Choosing N-representability conditions beyond P, Q and G: 9 electrons in 8 orbitals of the radical C[CH]C=S with its C2–C3 bond stretched to 2.35 Å

The radical C₃H₅S (SMILES C[CH]C=S, with its heavy atoms numbered from the left), with its C2–C3 bond stretched from 1.34 to 2.35 Å. Its heavy atoms lie in the xy plane. Bond lengths in Å: C1–C2 1.48; C3–S 1.71. We keep 9 electrons in 8 atom-centred combinations of ROHF/cc-pVDZ orbitals of the doublet, and freeze the other 30. They are 1 = sp(C1→C2), 2 = sp(C2→C1), 3 = sp(C2→C3), 4 = sp(C3→C2), 5 = pz(C3), 6 = pz(S), 7 = p(S), 8 = pz(C2).

H = Σ h_pq E_pq + ½ Σ (pq|rs)(E_pq E_rs − δ_qr E_ps), where E_pq = a_p†a_q + b_p†b_q, and a and b annihilate up and down electrons. Our bounds are for this finite model, defined by these rounded integrals, with h_pq = h_qp, (pq|rs) = (qp|rs) = (rs|pq) and all others zero. Repulsion integrals under 2 were replaced by their mean field. All energies are in millihartree.
h11 = −2324, h22 = −2914, h33 = −2865, h44 = −2747, h55 = −2536, h66 = −2346, h77 = −2344, h88 = −2617, h12 = −503, h13 = 5, h14 = −6, h17 = 6, h23 = −120, h24 = 9, h27 = 4, h34 = −87, h37 = 5, h47 = 64, h56 = −85, h58 = −9, h68 = 3
(11|11) = 791, (11|22) = 507, (11|33) = 349, (11|44) = 192, (11|55) = 163, (11|66) = 113, (11|77) = 114, (11|88) = 367, (22|22) = 822, (22|33) = 581, (22|44) = 254, (22|55) = 204, (22|66) = 137, (22|77) = 139, (22|88) = 575, (33|33) = 649, (33|44) = 328, (33|55) = 258, (33|66) = 162, (33|77) = 164, (33|88) = 517, (44|44) = 659, (44|55) = 543, (44|66) = 254, (44|77) = 251, (44|88) = 253, (55|55) = 604, (55|66) = 279, (55|77) = 267, (55|88) = 207, (66|66) = 477, (66|77) = 421, (66|88) = 142, (77|77) = 471, (77|88) = 143, (88|88) = 547
(12|12) = 15, (13|13) = 6, (18|18) = 3, (23|23) = 57, (24|24) = 2, (28|28) = 68, (34|34) = 9, (35|35) = 2, (38|38) = 40, (45|45) = 50, (47|47) = 3, (56|56) = 5, (67|67) = 26
(11|12) = 14, (11|13) = −31, (11|14) = −8, (11|23) = −10, (11|24) = 4, (11|27) = −3, (11|34) = −10, (11|37) = −3, (11|47) = 4, (11|58) = −2, (22|12) = 26, (22|13) = −3, (22|14) = −3, (22|23) = −5, (22|24) = 3, (22|27) = −6, (22|34) = −22, (22|37) = −8, (22|47) = 6, (22|58) = −5, (33|13) = 20, (33|23) = 22, (33|27) = −3, (33|34) = −8, (33|37) = −7, (33|47) = 6, (33|56) = −2, (44|13) = 10, (44|23) = 16, (44|24) = −7, (44|34) = −5, (44|47) = 9, (44|56) = −14, (44|58) = −2, (55|13) = 7, (55|23) = 12, (55|24) = −6, (55|34) = −13, (55|56) = −11, (55|58) = −7, (66|13) = 4, (66|23) = 2, (66|24) = −4, (66|34) = −3, (66|47) = −5, (66|58) = −2, (77|13) = 4, (77|23) = 2, (77|24) = −4, (77|34) = −3, (77|47) = −5, (77|58) = −2, (88|12) = 5, (88|13) = 9, (88|23) = −3, (88|24) = 3, (88|27) = −2, (88|34) = −11, (88|37) = −5, (88|47) = 4, (88|58) = −3
(12|13) = −3, (18|28) = 5, (18|38) = 3, (23|24) = −7, (23|27) = −2, (23|34) = 3, (25|28) = −2, (28|38) = 20, (28|45) = 3, (34|58) = 2, (35|38) = 2, (35|45) = 2, (38|45) = 6, (45|46) = −5, (45|48) = 2, (45|67) = −2, (47|56) = −2

How cheaply can we bound the energy E of the lowest doublet to within 1.5? The variational 2-RDM (two-electron reduced density matrix) lower bound, or bootstrap, is a semidefinite program. Its unknowns are the one- and two-body moments (expectation values), and it minimizes ⟨H⟩ under conditions that the true state meets. The moments that it finds, the minimizer, need not be those of any state. They can be taken real, and averaged over spin rotations and the changes of orbitals' signs that leave H unchanged. For an open shell, averaging over rotations makes the program smaller but the bound weaker. We start with the sum rules ⟨N⟩ = 9, ⟨E_pq N⟩ = 9⟨E_pq⟩ and ⟨S²⟩ = ¾, and with ⟨O†O⟩ ≥ 0 for every O that removes two electrons (the P condition), adds two (Q) or moves one (G). At each step we try further conditions, going on to larger ones, up to a limit, if none gains much. We shortlist them by their results, and from that list keep the cheapest that meets the target, or else the cheapest that gains at least nine tenths as much as the best.

For orbital 1, say, α1 = a1†a1, β1 = b1†b1, α1′ = 1 − α1, n1 = E11, m1 = 2 − n1, q1 = n1 − 1, S1 is its spin, and s1 projects on single occupation. A configuration lists the number of electrons in each orbital. The upper bound comes from a trial state, here the lowest doublet eigenvector, at −14487.14. Its main configurations, with their weights rounded down, are 11111121 26.2%, 02111121 9.7%, 20111121 9.3%, 11110221 8.4%, 11021121 5.5%, 11201121 3.9%. Numbers are computed in floating point unless they are called proved. Proved bounds are rounded outwards. Unproved energies and gains can be off by 1 in their last digit, as we round them so that they add up. Working uses the printed numbers, an expectation value given without working uses the unrounded moments, and a 0 may be a small number rounded.

Step 1. P, Q and G give −14504.03, which leaves a gap of 16.89. We show a few of the moments, rounded, in units of 10⁻³. We mostly pick ones that differ a lot from the trial state's, or that a test below depends on.
moment | meaning | trial state | minimizer
q5 | excess electrons in pz(C3) | −195 | −176
q6 | excess electrons in pz(S) | 209 | 230
S3·S4 | spin correlation of sp(C2→C3) and sp(C3→C2) | −462 | −485
S3·S8 | spin correlation of sp(C2→C3) and pz(C2) | 92 | 117
S5·S8 | spin correlation of pz(C3) and pz(C2) | −42 | −101
S6·S8 | spin correlation of pz(S) and pz(C2) | 38 | 85
E85 | an electron from pz(C3) to pz(C2) | 118 | 186
Against the trial state, the minimizer changes the terms of H that move no electrons by −21.3. Among the others, it saves most on moving an electron from pz(C3) to pz(C2) (−4.1), then an electron from p(S) to sp(C3→C2) (−1.8).

Erdahl's T1 condition is ⟨O†O + OO†⟩ ≥ 0 for any sum O of products of three annihilators. The three-body terms cancel. T2 is like T1, but for products of a creator followed by two annihilators. The negative eigenvalues of the whole T1 matrix, over spin orbitals, add up to −546 in those units, with most weight on products of the orbitals 348 (9%), 345 (7%), 346 (7%) and 128 (4%). Those of T2 add up to −2742, led by 3†34 (3%), 4†34 (2%), 3†38 (2%) and 8†34 (2%).

To find the numbered tests, we scan thousands of simple inequalities at the minimizer, and pick a few that it breaks, favouring short ones with a large estimated gain. For contrast, we sometimes add one that it meets.

(1) This tests the amplitude for moving an electron from p(S) to sp(C3→C2) with the T2 operators u = E83a4, v = E83a7 and w = E84a3, writing (u,v) for ⟨u†v + vu†⟩.
(u,u) = ⟨½ + ½ q3q4 − ½ q3q8 − ½ q4q8 − 2 S3·S8⟩ = 500 + ½(−241) − ½(−23) − ½(11) − 2(117) = 151.5
(v,v) = ⟨½ + ½ q3 − ½ q8 − ½ q3m7 − ½ q3q8 + ½ m7q8 − 2 S3·S8⟩ = 500 + ½(−36) − ½(−31) − ½(25) − ½(−23) + ½(−4) − 2(117) = 260.5
(w,w) = ⟨½ + ½ q3q4 − ½ q3q8 − ½ q4q8 − 2 S4·S8⟩ = 500 + ½(−241) − ½(−23) − ½(11) − 2(−101) = 587.5
(u,v) = ⟨½ E47q3 − ½ E47q8⟩ = ½(−75) − ½(28) = −51.5
(u,w) = ⟨−¼ − ¼ q3q4 + ¼ q3q8 + ¼ q4q8 − S3·S4 + S3·S8 + S4·S8⟩ = −250 − ¼(−241) + ¼(−23) + ¼(11) − (−485) + 117 + (−101) ≈ 308
(v,w) = ⟨½ E37E43 − ½ E87E48⟩ = ½(484) − ½(220) = 132
For O = 2u + v − w, (O,O) = 4(151.5) + 260.5 + 587.5 + 4(−51.5) − 4(308) − 2(132) = −248, which is impossible. The trial state gives 182. Mixing in 248/430 ≈ 58% of the trial state would repair it, so alone it can close at most that much of the gap.

(2) X = q5 + q6, the electrons in pz(C3) and pz(S) less 2, takes integer values, so X² ≥ X.
⟨X⟩ = ⟨q5 + q6⟩ = −176 + 230 = 54
⟨X²⟩ = ⟨2 − s5 − s6 + 2 q5q6⟩ = 2000 − 687 − 671 + 2(−299) = 44
⟨½X(X − 1)⟩ = ½(44) − ½(54) = −5, which is impossible. The trial state gives 3.2.

(3) Let T = S1 + S2, the spin of sp(C1→C2) and sp(C2→C1), and R = S − T. They must couple to spin ½, so T·S = ½(S² + T² − R²) is 0 if T² = 0, and otherwise has these ranges: T² = ¾, −¼ to ¾; T² = 2, −½ to 1. So T² + 3 T·S ≥ 0.
⟨T²⟩ = ⟨¾ s1 + ¾ s2 + 2 S1·S2⟩ = ¾(586) + ¾(580) + 2(−432) = 10.5
⟨T·R⟩ = ⟨S1·S3 + S1·S4 + S1·S5 + S1·S6 + S1·S7 + S1·S8 + S2·S3 + S2·S4 + S2·S5 + S2·S6 + S2·S7 + S2·S8⟩ = −18 + 10 + 6 + (−5) + 1 + (−56) + 16 + (−15) + (−7) + 6 + (−3) + 53 = −12
With T·S = T² + T·R, ⟨T² + 3 T·S⟩ = ⟨4 T² + 3 T·R⟩ = 4(10.5) + 3(−12) = 6, so it holds. The trial state gives 29.7.

T2′ extends T2 by letting each of its two squares add its own single annihilators, on any of the same orbitals, to O. Braces limit O to some orbitals. Three sets in braces give the orbitals for each of O's three factors. Doublet or quartet limits O to that spin. We can ask that a few orbitals have a positive reduced density matrix, with only the electron numbers and spins that the other orbitals can complete. Its higher moments are new unknowns, shared with any other condition on those orbitals.
A condition's cost is its number of Lagrange multipliers: one for an equation or inequality, and r(r + 1)/2 for each spin block with r rows, which makes 6304 for P, Q and G. Its least eigenvalue is that of its matrix at the current minimizer, in the moments' units, with a row for each distinct product of operators. Its gain is the rise in the bound when we add it and solve again. A density matrix has a row for each allowed state. Higher moments are chosen to make the least eigenvalue as large as possible, even where kept conditions share them.
To search for good orbitals for a type of condition, we estimate the gains of many choices, solve with up to three of the most promising, and list the best. Other candidates may just take the orbitals of a numbered test. In all we solve with 14 conditions, and list 10.
condition | cost | least eigenvalue | gain
(1) alone | 1 | – | 0.73
T2 on {8}†{3}{4,7} | 13 | −18 | 1.03
density matrix of {5,6} | 15 | −0.62 | 0.09
(3) for every choice of orbitals | 28 | – | 0.00
(2) for every choice of orbitals | 28 | – | 0.09
T2′ on {1,2} | 81 | 0.12 | 0.00
doublet T1 on {3,8}{4,8}{1,3,5,7,8} | 378 | −25 | 1.90
T1 on {1,3,4,7,8} | 875 | −25 | 2.31
T1 on {3,8}{4,5,8}{1,3,4,5,7} | 925 | −26 | 2.71
T2 on {4,8}†{1,3,4}{2,3,7,8} | 1334 | −24 | 2.43
We keep T1 on {3,8}{4,5,8}{1,3,4,5,7}, and the gap falls to 14.18.

Step 2. The unit is now 10⁻⁴.
moment | meaning | trial state | minimizer
S1·S2 | spin correlation of sp(C1→C2) and sp(C2→C1) | −4238 | −4313
S2·S8 | spin correlation of sp(C2→C1) and pz(C2) | 311 | 511
S5·S8 | spin correlation of pz(C3) and pz(C2) | −418 | −871
S6·S8 | spin correlation of pz(S) and pz(C2) | 379 | 880
E85 | an electron from pz(C3) to pz(C2) | 1179 | 1881

The negative eigenvalues of T1 add up to −4016, led by 568 (7%), 128 (6%), 346 (5%) and 345 (5%). Those of T2 add up to −21438, led by 8†56 (2%), 4†34 (2%), 6†34 (2%) and 5†34 (2%).

(4) This tests the amplitude for moving an electron from sp(C1→C2) to sp(C2→C3) with the T2 operators u = b2†a1a2, v = b2†a2a3 and w = b8†a1a8.
(u,u) = ⟨α1α2β2′ + α1′α2′β2⟩ = ⟨½ s2 + ⅔ S1·S2⟩ = ½(5789) + ⅔(−4313) ≈ 19.2
(v,v) = ⟨α2β2′α3 + α2′β2α3′⟩ = ⟨½ s2 + ⅔ S2·S3⟩ = ½(5789) + ⅔(162) = 3002.5
(w,w) = ⟨α1α8β8′ + α1′α8′β8⟩ = ⟨½ s8 + ⅔ S1·S8⟩ = ½(9622) + ⅔(−543) = 4449
(u,v) = ⟨−a3†a1α2 + a3†a1β2⟩ = ⟨⅙ E31 + ⅙ E31q2 + ⅓ E21E32⟩ = ⅙(−639) + ⅙(−489) + ⅓(1162) ≈ 199
(u,w) = ⟨−a2†b8†b2a8⟩ = ⟨⅔ S2·S8⟩ = ⅔(511) ≈ 341
(v,w) = 0
For O = 14u − v − w, (O,O) = 196(19.2) + 3002.5 + 4449 − 28(199) − 28(341) + 2(0) ≈ −3905, which is impossible. The trial state gives 4821.

We solve with 13 conditions, and list 8.
condition | cost | least eigenvalue | gain
T2′ on {1,2} | 81 | 0.57 | 0.00
T2 on {2,8}†{1,3}{2,8} | 172 | −20 | 0.35
T2 on {3,4,7}†{5,8}{5,6,8} | 345 | −111 | 0.69
T2 on {1,2,8} | 423 | −35 | 0.63
T1 on {1,2}{1,2,3,8}{2,3,4,8} | 510 | −45 | 2.43
T1 on {1,2,3,4,8} | 875 | −46 | 2.67
density matrix of {1,2,3,8} | 944 | −1.1 | 3.45
T2 on {4,8}†{1,3,4}{2,3,7,8} | 1334 | −32 | 0.54
We keep the density matrix of {1,2,3,8}, and the gap falls to 10.73.

Step 3.
moment | meaning | trial state | minimizer
q6 | excess electrons in pz(S) | 2086 | 2277
q5q8 | excess electrons in pz(C3) times excess electrons in pz(C2) | −81 | −157
S5·S8 | spin correlation of pz(C3) and pz(C2) | −418 | −967
S6·S8 | spin correlation of pz(S) and pz(C2) | 379 | 872
E85 | an electron from pz(C3) to pz(C2) | 1179 | 1824

The negative eigenvalues of T1 add up to −3524, led by 345 (6%), 568 (6%), 346 (6%) and 348 (6%). Those of T2 add up to −18006, led by 4†34 (2%), 6†34 (2%), 3†56 (2%) and 8†56 (2%).

(5) X = q5 + q6 + q8, the electrons in pz(C3), pz(S) and pz(C2) less 3, takes integer values, so X² ≥ X.
⟨X⟩ = ⟨q5 + q6 + q8⟩ = −1837 + 2277 + (−202) = 238
⟨X²⟩ = ⟨3 − s5 − s6 − s8 + 2 q5q6 + 2 q5q8 + 2 q6q8⟩ = 30000 − 6814 − 6683 − 9699 + 2(−3051) + 2(−157) + 2(−135) = 118
⟨½X(X − 1)⟩ = ½(118) − ½(238) = −60, which is impossible. The trial state gives 10.2. So alone it can close at most 60/70.2 ≈ 85% of the gap.

We solve with 20 conditions, and list 12.
condition | cost | least eigenvalue | gain
(5) alone | 1 | – | 0.14
(5) for every choice of orbitals | 56 | – | 0.14
T2 on {5,6,8} | 423 | −190 | 0.16
T2′ on {5,6,8} | 606 | −192 | 0.17
T1 on {1,2,3,4,8} | 875 | −35 | 0.45
T2 on {3,4,5,6,7}†{5,6,8}{5,6,8} | 1155 | −173 | 0.86
doublet T1 on {5,8}{3,4,5,6,8}{3,4,6,7,8} | 1176 | −146 | 1.51
T1 on {5,8}{3,4,5,6,8}{3,4,6,7,8} | 1312 | −146 | 1.51
density matrices of {3,5,6,8} and {4,5,6,8} | 1888 | −4.5 | 2.58
T1 on {3,4,5,6,7,8} | 2695 | −157 | 2.32
quartet T2 on {3,4,5,6,8}†{3,5,6,7,8}{4,5,6,7,8} | 2850 | −99 | 1.05
T2 on {3,4,5,6,7}†{5,6,8}{4,5,6,8} | 3315 | −187 | 1.36
We keep the density matrices of {3,5,6,8} and {4,5,6,8}, and the gap falls to 8.15.

Step 4.
moment | meaning | trial state | minimizer
m7 | holes in p(S) | 951 | 1253
S4·S5 | spin correlation of sp(C3→C2) and pz(C3) | 433 | 573
S4·S6 | spin correlation of sp(C3→C2) and pz(S) | −504 | −647
E47 | an electron from p(S) to sp(C3→C2) | −2674 | −2786
E85 | an electron from pz(C3) to pz(C2) | 1179 | 1453
Against the trial state, the minimizer changes the terms of H that move no electrons by −8.8. Among the others, it saves most on moving an electron from p(S) to sp(C3→C2) (−1.6), then an electron from pz(C3) to pz(C2) (−1.6), then an electron from sp(C2→C1) to sp(C2→C3) (−1.3).

The negative eigenvalues of T1 add up to −2532, led by 348 (8%), 346 (6%), 345 (6%) and 126 (4%). Those of T2 add up to −11905, led by 4†34 (3%), 3†34 (2%), 7†34 (2%) and 8†34 (2%).

We solve with 15 conditions, and list 10.
condition | cost | least eigenvalue | gain
T2 on {5,6}†{1,3,4}{2,4,7} | 731 | −58 | 0.30
density matrix of {3,4,5,8} | 944 | −1.7 | 0.94
T1 on {3,4,7}{4,5,6}{2,3,4,7} | 981 | −78 | 0.53
T1 on {3,4,5,6,7,8} | 2695 | −74 | 0.77
T2′ on {3,4,5,8} | 2928 | −77 | 0.32
T1 on {2,3,4,5,6,7,8} | 6958 | −105 | 1.76
quartet T2 on {3,4,5,6,7,8}†{2,4,5,6,7,8}{3,4,5,6,7,8} | 8001 | −84 | 1.24
all of T1 | 15792 | −123 | 3.16
T2′ on {2,3,4,5,6,8}†{3,4,7}{3,4,5,6,7,8} | 18204 | −219 | 3.19
T2 on {3,4,5,6,7,8}†{3,4,5,6}{3,4,5,7,8} | 20961 | −109 | 1.64
We keep all of T1, and the gap falls to 4.99.

Step 5.
moment | meaning | trial state | minimizer
S3·S5 | spin correlation of sp(C2→C3) and pz(C3) | −456 | −574
S4·S6 | spin correlation of sp(C3→C2) and pz(S) | −504 | −599
S4·S8 | spin correlation of sp(C3→C2) and pz(C2) | −983 | −1128
E47 | an electron from p(S) to sp(C3→C2) | −2674 | −2759
E85 | an electron from pz(C3) to pz(C2) | 1179 | 1350

The whole T1 matrix has hardly any negative part. The negative eigenvalues of T2 add up to −3027, led by 4†34 (6%), 4†48 (4%), 3†38 (4%) and 3†34 (4%).

We solve with 7 conditions, and list 6.
condition | cost | least eigenvalue | gain
T1 on {1,2,3,4,5,6} | 2695 | 0.17 | 0.00
T2 on {2,3,4,7,8} | 9150 | −27 | 0.22
T2′ on {2,3,4,5,6,8}†{3,4,7}{3,4,5,6,7,8} | 18204 | −129 | 1.59
quartet T2 | 25200 | −57 | 0.90
T2 on {3,4,5,6,7,8} | 27531 | −59 | 0.80
T2′ on {1,3,4,6,7,8} | 30201 | −139 | 1.59
We keep T2′ on {2,3,4,5,6,8}†{3,4,7}{3,4,5,6,7,8}, and the gap falls to 3.40.

In one more step we solve with 2 conditions, but the one that we would keep narrows the gap by only 5%. We stop without it.

These five additions cost 37753, and fall short of the target. Leaving out each addition in turn would lose 0.00, 0.65, 0.53, 1.56 and 1.59. For comparison, P, Q and G would leave 6.16 with all of T1 at a cost of 15792, or 1.12 with all of T2′ at a cost of 164856.

For the member of the multiplet with Sz = S, which S₊ annihilates, instead of the average over rotations, P, Q and G alone would cost 18200 and leave an energy gap of 9.99.

For the conditions that we kept, the Lagrange multipliers write H as a constant plus terms with nonnegative expectation values (a sum-of-squares certificate, too long to print). Rounding them and the trial state, checking in exact arithmetic and rounding the result outwards proves −14490.54 ≤ E ≤ −14487.13.
Evaluating the certificate in the trial state shows where the remaining gap is, rounded so as to add up: 0.01 in P, 0.17 in Q, 1.13 in G, 0.20 in the density matrix of {1,2,3,8}, 0.15 in the density matrices of {3,5,6,8} and {4,5,6,8}, 1.02 in all of T1 and 0.72 in T2′ on {2,3,4,5,6,8}†{3,4,7}{3,4,5,6,7,8}. The other condition has under 0.01.